Energy bounds for the spin-½ Heisenberg chain with bonds from the substitution A → ABB, B → AAA

An infinite chain has spins Sₙ of length ½ (ħ = 1). A bond of type A adds −2 Sₙ·Sₙ₊₁ to H, and one of type B adds Sₙ·Sₙ₊₁. The letters are those of the infinite word that A → ABB, B → AAA generates. Bound the ground-state energy per site, e.

Bounds are rounded outwards (lower ones down, upper ones up). Gaps come from the printed bounds.

The word begins ABBAAAAAAABBABBABBABBABB. The letter counts transform by [[1, 3], [2, 0]], with leading eigenvalue 3, so A and B have frequencies 3/5 and 2/5. Counting longer words in the substituted ones gives theirs likewise. Share each term equally among the windows of three spins that hold it. H is the sum of the windows' operators, so e is at least the mean of their lowest levels.

bonds | frequency | operator | lowest level
AA | 2/5 | −S₁·S₂ − S₂·S₃ | −0.5
AB | 1/5 | −S₁·S₂ + 0.5 S₂·S₃ | (1 − 2√7)/8 ≈ −0.5364
BA | 1/5 | 0.5 S₁·S₂ − S₂·S₃ | (1 − 2√7)/8 ≈ −0.5364
BB | 1/5 | 0.5 S₁·S₂ + 0.5 S₂·S₃ | −0.5

So e ≥ −0.5146.

On four spins equal shares give −0.5033. Shares may depend on the word, if they still add up along the chain. These optimized and rounded ones do better:

bonds | frequency | operator | lowest level
AAA | 1/3 | −0.5 S₁·S₂ − S₂·S₃ − 0.5 S₃·S₄ | −0.5
AAB | 1/15 | −0.5 S₁·S₂ − 0.5 S₂·S₃ | −0.25
ABB | 1/5 | −S₁·S₂ + 0.6 S₂·S₃ + 0.4 S₃·S₄ | −0.7074
BAA | 1/15 | −0.5 S₂·S₃ − 0.5 S₃·S₄ | −0.25
BAB | 2/15 | 0 | 0
BBA | 1/5 | 0.4 S₁·S₂ + 0.6 S₂·S₃ − S₃·S₄ | −0.7074

So e ≥ −0.4830.

On five spins equal shares give −0.4930. These optimized and rounded ones do better:

bonds | frequency | operator | lowest level
AAAA | 4/15 | −S₂·S₃ − S₃·S₄ | −0.5
AAAB | 1/15 | 0 | 0
AABB | 1/15 | −S₁·S₂ − 1.2 S₂·S₃ + 0.2 S₃·S₄ + 0.1 S₄·S₅ | −0.6735
ABBA | 1/5 | −0.8 S₁·S₂ + 0.7 S₂·S₃ + 0.7 S₃·S₄ − 0.8 S₄·S₅ | −(7 + √1145)/40 ≈ −1.0209
BAAA | 1/15 | 0 | 0
BABB | 2/15 | −0.2 S₂·S₃ + 0.2 S₃·S₄ + 0.1 S₄·S₅ | −0.1933
BBAA | 1/15 | 0.1 S₁·S₂ + 0.2 S₂·S₃ − 1.2 S₃·S₄ − S₄·S₅ | −0.6735
BBAB | 2/15 | 0.1 S₁·S₂ + 0.2 S₂·S₃ − 0.2 S₃·S₄ | −0.1933

So e ≥ −0.4789.

From above, cut the chain into blocks in symmetrized ground states, so that cut bonds average to zero. For example, open blocks have ground energies −0.500 for A, −0.750 for B, −1.500 for AAA, −1.545 for AAB, −1.432 for ABB and −1.732 for BAB. Optimized cuts give e ≤ −0.299 for blocks of up to 2 spins, −0.382 for 4, −0.408 for 6, −0.428 for 8, −0.439 for 10, −0.442 for 12 and −0.446 for 14. With up to six, the main blocks are ABBAB (31% of the spins), AAAAA (20%) and AAAAB (15%). After 6 substitutions A and B become blocks of 729 and 729 spins that tile the chain with the frequencies of A and B. On them, matrix-product states of bond dimension 16 have energies of at most −343.67 and −339.69, so the mean energy over the mean length gives e ≤ −0.46924.

In the optimized lower bounds below, each window may pass to the next any operator on their common spins, which can beat the shares printed above. A gap is the distance to −0.46924, as a fraction of |e| ≈ 0.46924.

spins | words | equal shares | gap | optimized | gap | time
3 | 4 | −0.5146 | 9.7% | −0.5146 | 9.7% | 0.09 s
4 | 6 | −0.5033 | 7.3% | −0.482 | 2.7% | 0.2 s
5 | 8 | −0.4930 | 5.1% | −0.4735 | 0.91% | 0.5 s
6 | 10 | −0.489 | 4.2% | −0.4717 | 0.52% | 0.8 s
7 | 13 | −0.486 | 3.6% | −0.4704 | 0.25% | 2 s
8 | 16 | −0.484 | 3.1% | −0.47007 | 0.18% | 8 s

Hence −0.47007 ≤ e ≤ −0.46924. The lower bound comes from the optimized windows of eight spins in this table, by a separate certificate that is not printed.